Temple's bound for H₅⁴⁺ as a trigonal bipyramid

Nuclei 1–3 (charge 1) are at height z = 0, 1.5 from the z axis, at azimuths 0°, 120° and 240°; nucleus 4 (charge 1) is at (0,0,2); nucleus 5 (charge 1) is at (0,0,−2). They are held fixed. An electron in ℝ³, at distances r₁, …, r₅ from them, has H = −½Δ − 1/r₁ − … − 1/r₅ in atomic units. We enclose its ground energy E from a trial function's mean ⟨H⟩ and variance σ².

Bounds are rounded outwards (lower ones down, upper ones up), and gaps come from the printed numbers. Each basis's ⟨H⟩ and Eckart's numerator are rounded up, and ρ and Eckart's denominator down.

The point group D₃h makes the sites within {1–3} and {4,5} equivalent. The distances, which the sums use unrounded, are
site | to 1 | to 2 | to 3 | to 4 | to 5 | others' charge/distance, summed | ⟨H⟩ in its 1s orbital
1 | 0 | 2.60 | 2.60 | 2.5 | 2.5 | 1.57 | −2.04
4 | 2.5 | 2.5 | 2.5 | 0 | 4 | 1.45 | −1.92

The ground state has no node, so the group leaves it unchanged, and all trial functions below are invariant too. If ρ is at most the next level of that symmetry, then ⟨(H−E)(H−ρ)⟩ ≥ 0, so E ≥ ⟨H⟩ − σ²/(ρ − ⟨H⟩) once ⟨H⟩ < ρ. Birman–Schwinger with N Sturmian shells on each of the 5 sites and a bounded tail certifies these floors under the first three such levels:
N | lowest | second | third | time
2 | −2.87 | −2.68 | −1.96 | 10 ms
4 | −2.43 | −1.72 | −1.24 | 10 ms
6 | −2.41 | −1.60 | −1.22 | 10 ms
8 | −2.40 | −1.58 | −1.22 | 20 ms
12 | −2.40 | −1.56 | −1.22 | 0.1 s
20 | −2.391 | −1.555 | −1.214 | 2.9 s
So take ρ = −1.56.

As a first trial function u, add up
10e^(−0.5rᵢ²) + 5e^(−3rᵢ²) for i = 1–3;
6e^(−0.5rᵢ²) + 4e^(−3rᵢ²) for i = 4,5.
With T = −½Δ and V = T − H, normalized u has ⟨T⟩ = 0.499, ⟨V⟩ = 2.816, ‖Tu‖² = 0.872, 2⟨Tu,Vu⟩ = 4.024 and ⟨V²⟩ = 8.919. So ⟨H⟩ is in [−2.318, −2.317] and σ² = ‖Hu‖² − ⟨H⟩² ≈ 0.872 − 4.024 + 8.919 − 5.371, from unrounded integrals, is at most 0.396, which gives E ≥ −2.318 − 0.396/0.757 ≥ −2.85.

Now give each site Gaussians with exponents 0.025×2.5ʲ, j = 0–31 for s, 1–10 for p, 1–6 for d and 2–4 for f, and keep their combinations of that symmetry; the interval integrals take 3.3 s. Temple uses the Ritz vector, and Lehmann's bound is Temple's maximized over the basis, which grows in j or in angular momentum, whichever gives the smaller σ². The split is the percentage of σ² within 0.12 of a site, from 0.12 to 1.2, and beyond 1.2 (uncertified).
basis | size | ⟨H⟩ | σ² ≤ | split | Temple | Lehmann | its gap/(−E)
s, j≤3 | 8 | −2.289 | 0.451 | 32/51/17 | −2.91 | −2.83 | 23%
s, j≤6 | 14 | −2.329 | 0.328 | 58/24/18 | −2.76 | −2.67 | 14%
s, j≤10 | 22 | −2.331 | 0.168 | 28/34/38 | −2.55 | −2.49 | 6.7%
sp, j≤10 | 42 | −2.3878 | 0.0476 | 79/11/10 | −2.446 | −2.441 | 2.2%
sp, j≤15 | 52 | −2.3878 | 0.0140 | 30/36/34 | −2.405 | −2.402 | 0.59%
spd, j≤15 | 70 | −2.39044 | 0.00481 | 84/8/8 | −2.3963 | −2.3958 | 0.22%
spd, j≤20 | 80 | −2.39044 | 0.00121 | 36/31/33 | −2.3919 | −2.3916 | 0.049%
spdf, j≤20 | 92 | −2.390554 | 0.000425 | 95/2/3 | −2.39107 | −2.39106 | 0.021%
spdf, j≤25 | 102 | −2.3905547 | 6.82×10⁻⁵ | 67/16/17 | −2.390637 | −2.390624 | 0.0029%
spdf, j≤31 | 114 | −2.3905547 | 2.99×10⁻⁵ | 25/37/38 | −2.390591 | −2.390579 | 0.0010%
In the last row Temple's bound is 2.99×10⁻⁵/0.831 ≈ 3.6×10⁻⁵ under ⟨H⟩, and beats the Sturmian floor −2.391.

Raising the top exponent from 2.3×10⁶ to 2.2×10⁸ divides σ² by 6.2 and lifts Temple's bound by 0.00043, while the unrounded ⟨H⟩ moves by less than 10⁻⁹. A missing cusp costs variance in proportion to (charge × ψ)² at the site. The best ψ has |ψ| = 0.29 at {1–3} and |ψ| = 0.20 at {4,5}, which, counting every site, predicts shares of 76% and 24%; within 0.12 of the sites, the row spdf, j≤20 has 76% and 24%. In the row s, j≤10, Lehmann's vector cuts Temple's error, measured from −2.3905547, 1.6-fold although only 92% of it is the wanted state; 3% is the last row's second Ritz state, at −1.55.

Leaving out some of the 114 functions moves the two unrounded bounds as follows:
left out | ⟨H⟩ rises by | Lehmann falls by
j>10 | 5.9×10⁻⁶ | 0.043
exponents up to 0.0625 | 2.8×10⁻⁷ | 1.1×10⁻⁶
p | 0.0023 | 0.010
d | 0.0014 | 0.0041
f | 0.00011 | 0.00053
those on {1–3} | 0.048 | 0.022
those on {4,5} | 0.011 | 0.0084

The second level's floor from N = 2, −2.68, is under E itself and can't serve as ρ. With ρ = −1.72 from N = 4, Temple's last gap would be 4.5×10⁻⁵ in place of 3.6×10⁻⁵. Ignoring symmetry, ρ couldn't exceed the first excited level, about −1.905 (uncertified), which would widen the gap at least 1.7-fold. Lehmann's method with two levels under ρ = −1.22 gives E ≥ −2.390572. Its floor for the second level of this symmetry, with the second Ritz value, puts that level in [−1.552899, −1.552804], which is [0.83765, 0.83777] above E. By Eckart's inequality, at most (⟨H⟩ − E)/(ρ − E) ≤ 1.8×10⁻⁵/0.830 ≤ 2.2×10⁻⁵ of the last Ritz vector's squared norm lies outside the true state. Altogether −2.390572 ≤ E ≤ −2.3905547.